Testing the harmonic approximation for a soft Coulomb potential in three dimensions

(a) A particle in three dimensions has H = −∇² + V with V = −10/√(1 + r²) (ħ²/2m = 1). E₀ is its lowest energy with angular momentum ℓ = 1. Let C be the estimate of E₀ from the harmonic approximation at the minimum of V. Prove or refute the claim E₀ ≥ C.
(b) As in (a), with V = −16/√(1 + r²).

Bounds are rounded outwards (lower ones down, upper ones up), and in the proof C is rounded towards E₀. Gaps and percentages come from the rounded numbers as printed.

(a) Writing ψ = rYf(r), with Y a spherical harmonic, makes f a radial function in 5 dimensions, with ∇²f = f″ + 4f′/r and weight r⁴. Put y = 1/√(1 + r²) ∈ (0, 1], so that y′ = −ry³, r² = 1/y² − 1 and V = −10y.

V is least at r = 0, where V ≈ −10 + 5r², a 5-dimensional oscillator. So C = −10 + 5√5 > 1.180.

Take f = φ = y⁴, so that f′/φ = −4ry². Averaging over the normalized φ², ⟨yⁿ⁺²⟩/⟨yⁿ⟩ = (n + 3)/(n + 8) and ⟨y⟩ = 64/(35π) (a ratio of beta functions), so ⟨y⟩ = 64/(35π), ⟨y²⟩ = 3/8 and ⟨y⁴⟩ = 3/16. Then
  kinetic = ⟨16y² − 16y⁴⟩ = 6 − 3 = 3
  potential = ⟨−10y⟩ = −128/(7π)
and E₀ ≤ 3 − 128/(7π) < −2.820. That is less than C, so the claim is false.

A valid lower bound. For real W(r), integrating ‖f′ + Wf‖² by parts gives H = A†A + U, with A = d/dr + W and U = V + div W − W², where div W = W′ + 4W/r. As A†A ≥ 0, E₀ ≥ inf U, and a number lies under U if the difference can be written with no negative term. With W = r(ay + by² + ky³), U = −a² + (−2ab + 4a − 10)y + (a² − 2ak − b² + 3b)y² + (2ab − 2bk + a + 2k)y³ + (2ak + b² − k² + 2b)y⁴ + (2bk + 3k)y⁵ + k²y⁶, and inf U is largest near a = 1.84, b = −0.673 and k = 0.155. For W = r(46y/25 − 67y²/100 + 3y³/20),
  div W = 184y/25 − 201y²/100 + 107y³/50 − 67y⁴/50 + 9y⁵/20 and W² = 2116/625 − 1541y/625 − 23847y²/10000 + 11323y³/5000 − 1223y⁴/1250 + 201y⁵/1000 − 9y⁶/400
  U = −2116/625 − 109y/625 + 3747y²/10000 − 623y³/5000 − 226y⁴/625 + 249y⁵/1000 + 9y⁶/400
  U + 3411/1000 = (y − 1/3)²[(y − 4/5)²(111/400 + 3y/10 + 9y²/400) + (3541/127800 − 41y/1500)] + (289/71000)(y − 122/153)² ≥ 0
so E₀ ≥ −3411/1000 = −3.411.

So −3.411 ≤ E₀ ≤ −2.820, a gap of 17% of the binding energy. Numerically (uncertified) E₀ ≈ −3.4094. On the same scale the lower bound misses it by 0.047%, and the upper by 17%. C ≈ 1.1803 lies above the numerical E₀ by 135% of that scale.

(b) Put y = 1/√(1 + r²) ∈ (0, 1], so that y′ = −ry³, r² = 1/y² − 1 and V = −16y.

V is least at r = 0, where V ≈ −16 + 8r², a 5-dimensional oscillator. So C = −16 + 5√8 = 10√2 − 16 > −1.86.

Take f = φ = y⁴, so that f′/φ = −4ry². Averaging over the normalized φ², ⟨yⁿ⁺²⟩/⟨yⁿ⟩ = (n + 3)/(n + 8) and ⟨y⟩ = 64/(35π) (a ratio of beta functions), so ⟨y⟩ = 64/(35π), ⟨y²⟩ = 3/8 and ⟨y⁴⟩ = 3/16. Then
  kinetic = ⟨16y² − 16y⁴⟩ = 6 − 3 = 3
  potential = ⟨−16y⟩ = −1024/(35π)
and E₀ ≤ 3 − 1024/(35π) < −6.31. That is less than C, so the claim is false.

A valid lower bound. With W = ary, U = −a² + (4a − 16)y + a²y² + ay³, and inf U is largest near a = 2.09. For W = 13ry/6,
  div W = 26y/3 + 13y³/6 and W² = 169/36 − 169y²/36
  U = −169/36 − 22y/3 + 169y²/36 + 13y³/6
  U + 209/30 = 409/180 − 22y/3 + 169y²/36 + 13y³/6 = (13/6)y(y − 2/3)² + (91/12)(y − 64/117)² + 199/63180 ≥ 0
so E₀ ≥ −209/30 > −6.97.

So −6.97 ≤ E₀ ≤ −6.31, a gap of 9.7% of the binding energy. Numerically (uncertified) E₀ ≈ −6.770. On the same scale the lower bound misses it by 3.0%, and the upper by 6.8%. C ≈ −1.858 lies above the numerical E₀ by 73% of that scale.